Weighted clusters for the spin-1 bilinear-biquadratic model on the doubly decorated triangular lattice, J = (1, 1), b = 0.2

Spins 1 sit on the infinite triangular lattice with two extra sites in a row on every bond. Its 2D cell has seven sites (A, B1 to B6), and B2(−1,0) is B2 shifted by (−1,0) cells. Each cell's nine bonds form two symmetry classes:
class 1, J₁ = 1: A–B1, A–B2, A–B3, A–B4, A–B5, A–B6 (making six-arm stars)
class 2, J₂ = 1: B1–B2(−1,0), B3–B5(0,1), B4–B6(−1,1) (making dimers)
H = Σ J [Sᵢ·Sⱼ + b (Sᵢ·Sⱼ)²] counts each bond once, with b = 0.2 and ħ = 1. Bound the ground-state energy per site, e.

Bounds are rounded outwards (lower ones down, upper ones up). Gaps and percentages come from the printed numbers.

Let c₁, c₂ be the means of ⟨S·S⟩ over each class and q₁, q₂ those of ⟨(S·S)²⟩ over each class. Then e = (6/7)c₁ + (3/7)c₂ + (6/35)q₁ + (3/35)q₂. One bond has S·S = −2, −1, 1 at total spin 0, 1, 2, with levels −1.2, −0.8, 1.2. Term by term, e ≥ −(9/7) × 1.2 > −1.5429.

Any state bounds e from above. These repeat a unit along the given cell vectors, perhaps with commuting or disjoint gates on top, so that interval arithmetic can evaluate them on the infinite lattice.
optimized unit | repeated by | e ≤
21 unentangled spins | (1,1) (1,−2) | −0.7092
one 9-site, one 7-site and one 5-site cluster | (1,1) (1,−2) | −0.8599
one 9-site, one 7-site and one 5-site cluster joined by three 3-site and two 2-site gates | (1,1) (1,−2) | −0.9226

For Anderson's cluster bound, spread one cell's total couplings, 6 for c₁, 3 for c₂, 1.2 for q₁ and 0.6 for q₂, over the matching terms in a cluster, to make an operator W. Averaged over its symmetry copies, ⟨W⟩ = 7e in the ground state, so e ≥ λ/7 for its lowest eigenvalue λ. The weights can be tuned, and other terms added with weights that cancel over equivalent places, since neither changes that average. These are six of 33 clusters tried with tuned weights, each the best trade-off of bound and simplicity in its size range, except IV, picked as a weaker contrast:
I, B1 with its two neighbours and one further site: B1, A, B2(−1,0), B2
II, B1 with its two neighbours and two further sites: B1, A, B2(−1,0), B4, B5
III, A with five of its six neighbours and one further site: A, B1, B3, B6, B4, B5, B2(−1,0)
IV, a class-1 bond with three of its six neighbours and two further sites: A, B1, B2(−1,0), B3, B6, B5(0,1), B4(1,−1)
V, A with its six neighbours and one further site: A, B1, B2, B3, B6, B1(1,0), B4, B5
VI, A with its six neighbours and three further sites: A, B1, B2, B3, B6, B1(1,0), B4, B5, B3(0,−1), B6(−1,1)

The table has certified lower bounds on e, with the number of free weights in brackets. The gap is from a row's best bound to the best trial state's energy, relative to 1.2655, that state's depth below the infinite-temperature energy 12/35.
cluster | sites | bonds by class | equal weights | tuned weights | added pair terms | added four-site terms | gap | seconds
I | 4 | 2+1 | −1.2781 | −1.2657 (2) | none free | none free | 27% | <0.1
II | 5 | 3+1 | −1.1792 | −1.1709 (2) | none free | none free | 20% | 0.2
III | 7 | 5+1 | −1.0982 | −1.0865 (4) | −1.0644 (10) | −1.0644 (21) | 11% | 0.6
IV | 7 | 3+3 | −1.1347 | none free | none free | none free | 17% | <0.1
V | 8 | 6+1 | −1.0799 | −1.0659 (6) | −1.0241 (18) | −1.0236 (61) | 8.0% | 2
VI | 10 | 6+3 | −1.0436 | −1.0391 (2) | −1.0233 (4) | not run | 8.0% | 27
On VI, tuned weights close 3.7% of the gap from −1.0436 and added pair terms 13%.

Number the sites of VI from 1 to 10. Each row's terms share its weight evenly.
for | terms | equal weight | mean in a ground state of that W | tuned weight
c₁ | 1–2, 1–4, 1–5 | 3 | −1.171 | 2.7
c₁ | 1–3, 1–7, 1–8 | 3 | −1.038 | 3.3
c₂ | 3–6, 7–10, 8–9 | 3 | −1.644 | 3
q₁ | 1–2, 1–4, 1–5 | 0.6 | 2.143 | 0.7
q₁ | 1–3, 1–7, 1–8 | 0.6 | 1.983 | 0.5
q₂ | 3–6, 7–10, 8–9 | 0.6 | 2.963 | 0.6
Equal weights let c₁ be −1.171 on 1–2 but −1.038 on the equivalent 1–3. Tuning gives these two terms the weights 0.90 and 1.1, and both means become −1.107 in a mixture of the tuned W's lowest states. For total Sᶻ = 0, 1, 2, 3, 4, W's lowest levels are −7.2736, −7.2736, −7.2736, −7.0126, −6.6395, and no other sector goes below the least of them. With these rounded weights, interval Cholesky factorization proves W ≥ −7.2736, so e ≥ −1.0391.

That optimum still tells apart operators that the lattice makes equivalent. Added terms equalize the set below, the best of up to four tried, using one of the two further free weights.
added terms | mean beforehand | weight
S·S on 2–4, 2–5, 4–5 | 0.997 | 0.65
S·S on 3–7, 3–8, 7–8 | 0.776 | −0.65
The six earlier weights are now 2.75, 3.25, 3, 0.52, 0.68, 0.6. With this rounding, W ≥ −7.1672, so e ≥ −1.0239, a gain of 0.0152. The table's −1.0233 comes from a separate certificate, with all four free weights tuned to seven decimals.

The best lower bound is the table's entry for VI with added pair terms, whose certificate isn't printed. So −1.0233 ≤ e ≤ −0.9226, which is 0.2134 to 0.3141 below the unentangled state's −0.7092.
uncertified mean | optimum of cluster VI | best trial state | difference × coefficient in e
c₁ | −1.0996 | −0.9958 | 0.0890
c₂ | −1.5622 | −1.4142 | 0.0634
q₁ | 2.0513 | 1.9338 | −0.0201
q₂ | 2.7662 | 2.3962 | −0.0317
The last column adds up to 0.1006, which differs from cluster VI's gap of 0.1007 owing to rounding.

Retuning cluster V, without added terms, at other values of b gives these bounds, beside its uncertified means:
b | e ≥ | c₁ | c₂ | q₁ | q₂
−0.4 | −3.0025 | −1.08 | −1.76 | 2.18 | 3.35
−0.2 | −2.3461 | −1.10 | −1.75 | 2.15 | 3.30
0 | −1.6993 | −1.11 | −1.74 | 2.12 | 3.25
0.4 | −0.4823 | −1.08 | −1.18 | 1.98 | 1.56
0.6 | −0.0621 | −0.87 | −1.02 | 1.64 | 1.09
1 | 0.5961 | −0.47 | −0.98 | 1.15 | 1.01
Used as a trial state at another b, the original ground state has energy e + ((6/7)q₁ + (3/7)q₂)(b − 0.2), which can't be below that row's bound. Since e ≤ −0.9226, b = 0.4 gives (6/7)q₁ + (3/7)q₂ ≥ (−0.4823 + 0.9226)/0.2 ≥ 2.201 and b = −0.4 gives (6/7)q₁ + (3/7)q₂ ≤ (−3.0025 + 0.9226)/(−0.6) ≤ 3.467.